Is Cl₃⁻ linear or bent?

Let ρ be the departure of the Cl–Cl–Cl angle of Cl₃⁻ from 180°, in radians, and model the bend as motion in a whole plane with radius ρ. In cm⁻¹,

H = −0.522∇² + V, V = 12988ρ² − 2972ρ⁴ + 506ρ⁶.

V was fitted to MP2/def2-TZVPPD energies along a relaxed scan, cut at ρ = 0.6 to suit the fit (rms error under 0.5 cm⁻¹), and K = 0.522 comes from the mass-weighted length of that path's inner part; the rounded numbers define H. Its levels E(n, ℓ) have n radial nodes and angular momentum ℓ. Bound γ = 1 − 4[E(0,1) − E(0,0)]/[E(1,0) − E(0,0)], which is −1 for a harmonic linear molecule and +1 for a rigidly bent one. All claims are about this model, not about experiment.

Bounds, including derived ones, are rounded outwards (lower ones down, upper ones up). Slacks come from the printed numbers.

V is lowest at 180°, with harmonic quantum 2√(0.522·12988) = 164.7. Put t = ρ². The uncertainty relation in sector ℓ is ⟨−∇²⟩⟨t⟩ ≥ (ℓ + 1)², so a line under V(t) gives a bound. V exceeds its tangent at t = b by (−2972 + 1012b + 506t)(t − b)², which is nonnegative only for b ≥ 2.93. For ℓ = 0, b = 2.93676 gives −0.01 + 2√(0.522·8623.9796), so E(0,0) ≥ 134. For ℓ = 1, b = 2.9368 gives −0.36 + 4√(0.522·8624.0985), so E(0,1) ≥ 268. For ℓ = 2, b = 2.9368 gives −0.36 + 6√(0.522·8624.0985), so E(0,2) ≥ 402.

From above, the radial function ρ^p exp(−kt) has ⟨tʲ⟩ = (p + 1)…(p + j)/(2k)ʲ and kinetic energy 2Kk(1 + ℓ²/p), or 2Kk at ℓ = 0. For ℓ = 0, p = 0 and k = 78.6 give kinetic energy 82.05840 and ⟨V⟩ = 82.62087 − 0.24053 + 0.00078, so E(0,0) ≤ 164.4396. For ℓ = 1, p = 1 and k = 78.5 give kinetic energy 163.90800 and ⟨V⟩ = 165.45223 − 0.72344 + 0.00314, so E(0,1) ≤ 328.6400. For ℓ = 2, p = 2 and k = 78.4 give kinetic energy 245.54880 and ⟨V⟩ = 248.49490 − 1.45057 + 0.00788, so E(0,2) ≤ 492.6011.

Barta's bound, the least local energy Hψ/ψ of a nodeless radial function, can follow the shape of V. The function exp(−53.7t)(1 + 0.531t)^(−47) has local energy

(164.236 + 188.781t + 1486.6t² − 685.883t³ − 300.616t⁴ + 142.672t⁵)/(1 + 0.531t)²,

which dips to 164.236 at t = 0 and 164.896 at t = 2.2. The table gives its minimum, checked by Sturm's theorem, and each bound's slack, which is its distance to the opposite bound in the last row of the final table, relative to the zero-point energy 164.4.

ℓ | Barta's function | bound | slack | slack of the tangent | slack from above
0 | exp(−53.7t)(1 + 0.531t)^(−47) | 164.23 | 0.13% | 19% | 0.00012%
1 | ρ exp(−51.58t)(1 + 0.46t)^(−59) | 328.550 | 0.055% | 37% | 0.00021%
2 | ρ² exp(−51.44t)(1 + 0.454t)^(−60) | 492.47 | 0.079% | 55% | 0.00038%

E(1,0) has a node, so Barta's bound does not reach it. Write V = −576 + 8818ρ² + (64 + 506ρ²)(ρ² − 3)², and replace the square of R = ρ² − 3 by RPR ≤ R², where P projects on N states of the oscillator in front (and likewise for ρR, with ρ times those states), as Bazley and Fox do. That lowers every level and leaves a finite matrix. With Ritz values from above, in N + 2 states:

N | E(0,0) | E(0,1) | E(0,2) | E(1,0) | γ | time
1 | [−139, 165] | [−6, 329] | [127, 493] | [102, 493] | no bound | 10 ms
2 | [154, 165] | [286, 329] | [418, 493] | [168, 493] | [−233, 0] | 10 ms
3 | [164.4370, 164.4395] | [328.629, 328.640] | [492.571, 492.601] | [444, 493] | [−1.35, −0.99] | 10 ms
4 | [164.43938, 164.43941] | [328.63955, 328.63966] | [492.60018, 492.60049] | [492.322, 492.362] | [−1.00316, −1.00291] | 10 ms
5 | [164.43940, 164.43941] | [328.63965, 328.63966] | [492.60047, 492.60049] | [492.36114, 492.36159] | [−1.00293, −1.00291] | 10 ms

So in this model Cl₃⁻ is close to the linear limit. E(1,0) − E(0,2), which is zero for an oscillator, lies in [−0.23935, −0.23888].

Gaps and ratios use the printed bounds unless stated. Intermediate decimals and uncertified values are each rounded from full precision. The verdict uses the row N = 5.